Density-matrix conditions for cyclopropenone in the extended Hubbard model

The molecule is C₃H₂O, with the SMILES O=C1C=C1. Its four heavy atoms, numbered in that order, have one π orbital each, and the four bonds are 1–2–3–4 and 2–4. The Hamiltonian is H = −t Σ hᵢⱼ + Σ εᵢnᵢ + U Σ nᵢ↑nᵢ↓ + V Σ (nᵢ − 1)(nⱼ − 1), where hᵢⱼ = Σσ (c†ᵢσ cⱼσ + h.c.) hops along a bond. Here t = 1, U = 3 and V = 1 on the bonds, so energies are in units of t. The site energy εᵢ is −1 on oxygen 1, and 0 elsewhere.

We bound E₀, the lowest energy of this finite lattice model with four π electrons and any spin, by minimizing ⟨H⟩ under conditions that every two-electron density matrix obeys. The dual solutions are verified in interval arithmetic.

Bounds are rounded outwards (lower ones down, upper ones up, after a tiny safety margin that can shift even round values). Gaps, gains and their percentages come from the printed numbers, and those marked ≤ are rounded up.

The Hückel levels are −2.303, −1, 1 and 1.303, so four free electrons close a shell below a gap of 2.000. The best determinant found gives E₀ ≤ −4.0579 and a numerical eigenvector of spin 0 over 36 determinants gives E₀ ≤ −4.3401, a correlation energy of 0.2822.

Averaged over spin rotations and the symmetry (3↔4), the one- and two-electron density matrices have 53 distinct entries, which fix ⟨H⟩ and are tied by ⟨Σnᵢ⟩ = 4 and ⟨c†c(Σnᵢ − 4)⟩ = 0. Condition D asks for ⟨A†A⟩ ≥ 0 for every combination A of products cc, which gives blocks of 10 singlet and 6 triplet pairs. Alone, it lets all 6 electron pairs take the ground state of two electrons with the one-body terms divided by 3, after the products of charges are expanded. That energy is at least −2.0563 for a singlet and −1.9554 for a triplet, so E₀ ≥ 4 + 6×(−2.0563) = −8.3378. This puts 3.13 electrons in one orbital.

Q does the same for c†c†, and G for c†c less a constant, with 16 charge and 16 spin operators. T1 and T2 ask for ⟨A†A + AA†⟩ ≥ 0 with A made of ccc or of c†cc, in which three-electron terms cancel; T2 has 64 spin-½ and 24 spin-3/2 operators. Symmetry splits the blocks further.

conditions | largest block | seconds | E₀ ≥ | gap/correlation energy
DQ | 7 | 0.06 | −4.475 | 48%
DG | 10 | 0.08 | −4.3766 | 13%
DQG | 10 | 0.09 | −4.3491 | 3.2%
DQG + T1 | 11 | 0.1 | −4.3402 | 0.035%
DQG + T2 terms within a bond | 18 | 0.1 | −4.3491 | 3.2%
DQG + T2 terms on any two atoms | 24 | 0.1 | −4.3428 | 0.96%
DQG + T1 + T2 | 36 | 0.3 | −4.3402 | ≤0.04%

The optima found violate the missing conditions by these lowest eigenvalues, for A with a unit vector of coefficients over distinct products of spin orbitals.

optimum | Q (singlet, triplet) | G (charge, spin) | T1 (spin ½, 3/2) | T2 (spin ½, 3/2)
D | −0.99, −0.99 | −1.5, −3.1 | −0.99, −0.99 | −3.1, −3.1
DQ | imposed | −0.040, −0.045 | −0.022, −0.022 | −0.081, −0.045
DG | −0.026, −0.00088 | imposed | −0.024, −0.0092 | −0.038, −0.020
DQG | imposed | imposed | −0.0029, −0.0017 | −0.0050, −0.0047
DQG + T1 | imposed | imposed | imposed | ≈ 0, ≈ 0

A most violated T2 operator at the DQG optimum has 11%, 80% and 9% of its weight on one, two and three atoms. Of the 0.0089 that T1 and T2 gain together, T1 alone brings 100% and T2 within bonds 0%. Taking one block out of DQG lowers its unrounded bound by 0.042 for G's spin block, 0.027 for Q's singlets, 0.015 for D's singlets and 0.005 for G's charge block, and by under 0.001 for D's triplets or Q's triplets. Some of the uncertified optimal moments compare with the symmetry-averaged trial state's as follows.

moment | DQ | DQG | all five | trial state
⟨n₁⟩ | 1.357 | 1.369 | 1.370 | 1.370
⟨n₂⟩ | 0.866 | 0.851 | 0.851 | 0.851
⟨n₃⟩ | 0.888 | 0.890 | 0.890 | 0.890
⟨n₁↑n₁↓⟩ | 0.380 | 0.405 | 0.407 | 0.407
⟨n₂↑n₂↓⟩ | 0.099 | 0.125 | 0.132 | 0.132
⟨n₃↑n₃↓⟩ | 0.101 | 0.115 | 0.118 | 0.118
⟨h₁₂⟩ | 1.614 | 1.585 | 1.598 | 1.598
⟨h₂₃⟩ | 0.697 | 0.713 | 0.707 | 0.707
⟨h₃₄⟩ | 1.686 | 1.627 | 1.642 | 1.642
⟨S₁·S₂⟩ | −0.442 | −0.352 | −0.350 | −0.350
⟨S₂·S₃⟩ | −0.062 | −0.051 | −0.045 | −0.045
⟨S₃·S₄⟩ | −0.483 | −0.409 | −0.411 | −0.411
natural occupation 1 | 1.955 | 1.960 | 1.962 | 1.962
natural occupation 2 | 1.955 | 1.910 | 1.917 | 1.917
natural occupation 3 | 0.045 | 0.076 | 0.069 | 0.069
natural occupation 4 | 0.045 | 0.054 | 0.052 | 0.052

As the electron number N varies, the first three rungs give these lower bounds. A dash marks a correlation energy that is too small to divide by.

N | best determinant | trial spin | E₀ ≤ | DQ | DG | DQG | last gap/correlation energy
2 | −3.66436 | 0 | −3.79271 | −3.79272 | −3.79272 | −3.79272 | ≤0.01%
3 | −4.718 | 1/2 | −4.851 | −4.933 | −4.878 | −4.869 | 14%
4 | −4.0579 | 0 | −4.3401 | −4.475 | −4.3766 | −4.3491 | 3.2%
5 | −1.857 | 1/2 | −1.957 | −2.019 | −2.113 | −1.978 | 21%
6 | 2.001 | 1 | 2.001 | 1.999 | 1.734 | 1.999 | –